Boundary terms in a cluster bound for the extended Hubbard model on a chain with four-rings, pentagons and three sites per cell at n = 7/9

Spin-½ electrons move on an infinite one-dimensional lattice with sites A, B and C in each cell. Each cell's bonds, with the far end's cell offset in brackets, are of four types:
  α: A–C
  β: B–C, A–B(1)
  γ: B–B(1)
  δ: C–A(1)
Coordination numbers are 3 for A and C, and 4 for B.

  H = Σ_bonds [−t T_ij + V n_i n_j] + Σ_sites U d_i,

with T_ij = Σ_σ (c†_iσ c_jσ + h.c.), n_i = n_i↑ + n_i↓ and d_i = n_i↑ n_i↓. Here t = 1, V = 1 and U = 4. There are n = 7/9 electrons per site, or 7/3 per cell, and e is the ground-state energy per site.

Take the cluster A0 B0 C0 A1 B1, with sites numbered 1 to 5 in that order. Sites are named by position, so B1 is site B of cell 1. Which equalities between the means of equivalent operators raise its lower bound on e most, starting from equal weights?

Bounds are rounded outwards (lower ones down, upper ones up). Gaps and percentages come from the printed numbers.

Averaging a ground state over the lattice's symmetries keeps its energy and gives equivalent terms equal means. The equivalent sites are A ~ C. So if a cluster operator h has the same total coefficient, for each type of term, as one cell of H − μ Σ n_i, then 3e − (7/3)μ = ⟨h⟩, which is at least the lowest level λ of h over all sectors of particle number and Sᶻ. Each bound has its own best μ, and a cluster's means refer to a mixture of the lowest states of h with the right density. The cluster has the bonds α 13, β 15 23, γ 25, δ 34. Equal weights give
  h = −(T_13 + T_15 + T_23 + T_25 + T_34) + (8/3)(d_1 + d_3 + d_4) + 2(d_2 + d_5) + (n_1 n_3 + n_1 n_5 + n_2 n_3 + n_2 n_5 + n_3 n_4) − μ[(2/3)(n_1 + n_3 + n_4) + 0.5(n_2 + n_5)],
and e ≥ −0.6471 at μ ≈ 2.39. The largest sector has 100 states. Some of the means that should agree are (uncertified)
  d_1 0.038, d_3 0.099, d_4 0.231;
  d_2 0.027, d_5 0.184;
  T_15 1.281, T_23 0.683;
  n_1 n_5 0.328, n_2 n_3 0.273;
  n_1 0.579, n_3 0.753, n_4 1.130;
  n_2 0.471, n_5 0.913.

Upper bounds come from trial states. Uncorrelated sites, filled at random so as to minimize just the on-site terms, have energy 245/243. A Hartree–Fock state in a tripled cell (local spins up to 0.34, a net spin of 0.09 per site, densities that differ by up to 0.11 on equivalent sites) gives e ≤ 0.0334. Matrix-product states of bond dimension 16, 40 and 100 give e ≤ −0.0196, −0.0479 and −0.0535. A gap is the distance from a lower bound to −0.0535, relative to the energy 245/243 + 0.0535 ≈ 1.0617 gained over the uncorrelated sites.

If operators F and G are equivalent in the lattice, a multiple of F − G may be added to h, and the best one forces ⟨F⟩ = ⟨G⟩. We write X_ij = Σ_σ (c†_iσ c_jσ + h.c.) n_i,−σ and Y_ij = Σ_σ (c†_iσ c_jσ + h.c.)(n_i,−σ − n_j,−σ)². For the five types of operator whose means disagree most, among simple ones on up to three orbitals, imposing just the most violated relation gives
  T_12 − T_45, with mean 1.654: e ≥ −0.5660;
  n_4 T_35 − n_3 T_45, with mean 0.908: e ≥ −0.5729;
  Y_12 − Y_45, with mean 0.886: e ≥ −0.5791;
  n_4 n_5 − n_1 n_2, with mean 0.756: e ≥ −0.6078;
  n_3 T_12 − n_1 T_35, with mean 0.689: e ≥ −0.6134.
Each step below makes such trials and keeps the best, reoptimizing all coefficients. An arrow is a translation, and ~ another symmetry.
step | F | G | their sites | ⟨F⟩, ⟨G⟩ before | both after | lower bound | its rise as a share of the starting gap
1 | T_12 | T_45 | A0 B0 → A1 B1 | 0.945, −0.709 | 0.120 | −0.5660 | 14%
2 | n_4 T_35 | n_3 T_45 | A1 C0 B1 ~ C0 A1 B1 | 0.728, −0.088 | 0.129 | −0.4635 | 17%
3 | n_4 | n_3 | A1 ~ C0 | 0.967, 0.601 | 0.802 | −0.4317 | 5.4%
4 | T_15 | T_23 | A0 B1 ~ B0 C0 | 1.052, 0.630 | 0.694 | −0.4176 | 2.4%
5 | X_12 | X_45 | A0 B0 → A1 B1 | 0.187, 0.054 | 0.110 | −0.4062 | 1.9%
6 | X_34 | X_43 | C0 A1 ~ A1 C0 | 0.576, 0.442 | 0.504 | −0.4009 | 0.9%
7 | X_32 | X_15 | C0 B0 ~ A0 B1 | 0.252, 0.098 | 0.253 | −0.3949 | 1.0%
8 | Y_45 | Y_12 | A1 B1 → A0 B0 | 0.204, 0.094 | 0.107 | −0.3885 | 1.1%
9 | n_5 | n_2 | B1 → B0 | 0.773, 0.608 | 0.692 | −0.3862 | 0.4%

At step 3 the largest mismatch, 0.484 between T_15 and T_23, would have gained 0.0172, against 0.0318 for the one kept. Steps 1, 2, 5, 6, 7 and 8 bring in operators that h did not contain. Rounded to three decimals, the final certificate, at μ = 3.061, adds to h
  0.219(T_12 − T_45) + 0.446(n_4 T_35 − n_3 T_45) + 0.909(n_4 − n_3) + 0.25(T_15 − T_23) + 0.652(X_12 − X_45) + 0.341(X_34 − X_43) + 0.271(X_32 − X_15) + 0.333(Y_45 − Y_12) + 0.084(n_5 − n_2).
With 0, 1, 2, … electrons the lowest levels are about 0.00, −4.41, −7.53, −8.301, −8.301, −8.11, −6.94, −4.58, −1.74, 5.38, 13.63. The proved minimum gives e ≥ [−8.3012 + 3.061 × 7/3]/3 ≥ −0.3863. A separate certificate, not shown, has less rounded coefficients, and its own minimum over all particle numbers gives −0.3862.

Optimizing the weights of H's terms imposes 8 relations and gives −0.4959. Whole families, with S_i the spin at i, P_ij = c†_i↑ c†_i↓ c_j↓ c_j↑ + h.c., S_ij = ½ c†_i σ c_j + h.c. (σ being the Pauli matrices) and R_kij = c†_k↑ c†_k↓ (c_i↓ c_j↑ + c_j↓ c_i↑) + h.c., add to that:
family | more relations | lower bound | share of that gap closed
+ T_ij | 2 | −0.3650 | 30%
+ n_k T_ij | 7 | −0.3862 | 25%
+ X_ij | 9 | −0.3962 | 23%
+ Y_ij | 3 | −0.4320 | 14%
+ d_k T_ij | 7 | −0.4344 | 14%
+ S_k·S_ij | 7 | −0.4360 | 14%
+ R_kij | 7 | −0.4567 | 8.9%
+ n_i n_j | 2 | −0.4767 | 4.3%
+ n_i d_j | 9 | −0.4829 | 2.9%
+ n_k S_i·S_j | 7 | −0.4868 | 2.1%
+ d_k S_i·S_j | 7 | −0.4889 | 1.6%
+ d_i d_j | 3 | −0.4914 | 1.0%
+ n_k n_i n_j | 2 | −0.4923 | 0.8%
+ S_i·S_j | 3 | −0.4934 | 0.6%
+ P_ij | 3 | −0.4944 | 0.3%
+ the families on up to two orbitals together | 34 | −0.3396 | 35%
+ the families on up to three orbitals together | 78 | −0.3324 | 37%
The first eight families' largest mismatches at the optimized weights are T_12 0.609 against T_45 −0.596; n_4 T_35 0.366 against n_3 T_45 −0.543; X_12 0.295 against X_45 −0.189; Y_12 0.296 against Y_45 −0.243; d_4 T_35 0.069 against d_3 T_45 −0.089; S_4·S_35 0.144 against S_3·S_45 −0.097; R_345 0.055 against R_435 −0.127; n_3 n_5 0.609 against n_4 n_5 0.482.
The last row took 5 s from a warm start, and the nine chosen relations reach 83% of its gain over their starting point.

The gap 0.2789 of the best bound splits among the terms of H by the difference of their uncertified means:
term | coefficient per site | mean in the bound | in the best trial state | part of the gap
d_i on A and C | 8/3 | 0.084 | 0.087 | 0.008
d_i on B | 4/3 | 0.076 | 0.049 | −0.036
T_ij on α bonds | −1/3 | 0.968 | 0.651 | 0.106
n_i n_j on α bonds | 1/3 | 0.558 | 0.638 | 0.027
T_ij on β bonds | −2/3 | 0.461 | 0.638 | −0.118
n_i n_j on β bonds | 2/3 | 0.501 | 0.467 | −0.023
T_ij on γ bonds | −1/3 | 1.287 | 0.593 | 0.231
n_i n_j on γ bonds | 1/3 | 0.253 | 0.344 | 0.030
T_ij on δ bonds | −1/3 | 1.141 | 1.040 | 0.034
n_i n_j on δ bonds | 1/3 | 0.530 | 0.590 | 0.020

Result: −0.3324 ≤ e ≤ −0.0535, a gap of 26%. The lower bound comes from adding the families on up to three orbitals together, by a separate certificate that is not shown. The best mean-field energy found, 0.0334, is too high by 0.0869 to 0.3658.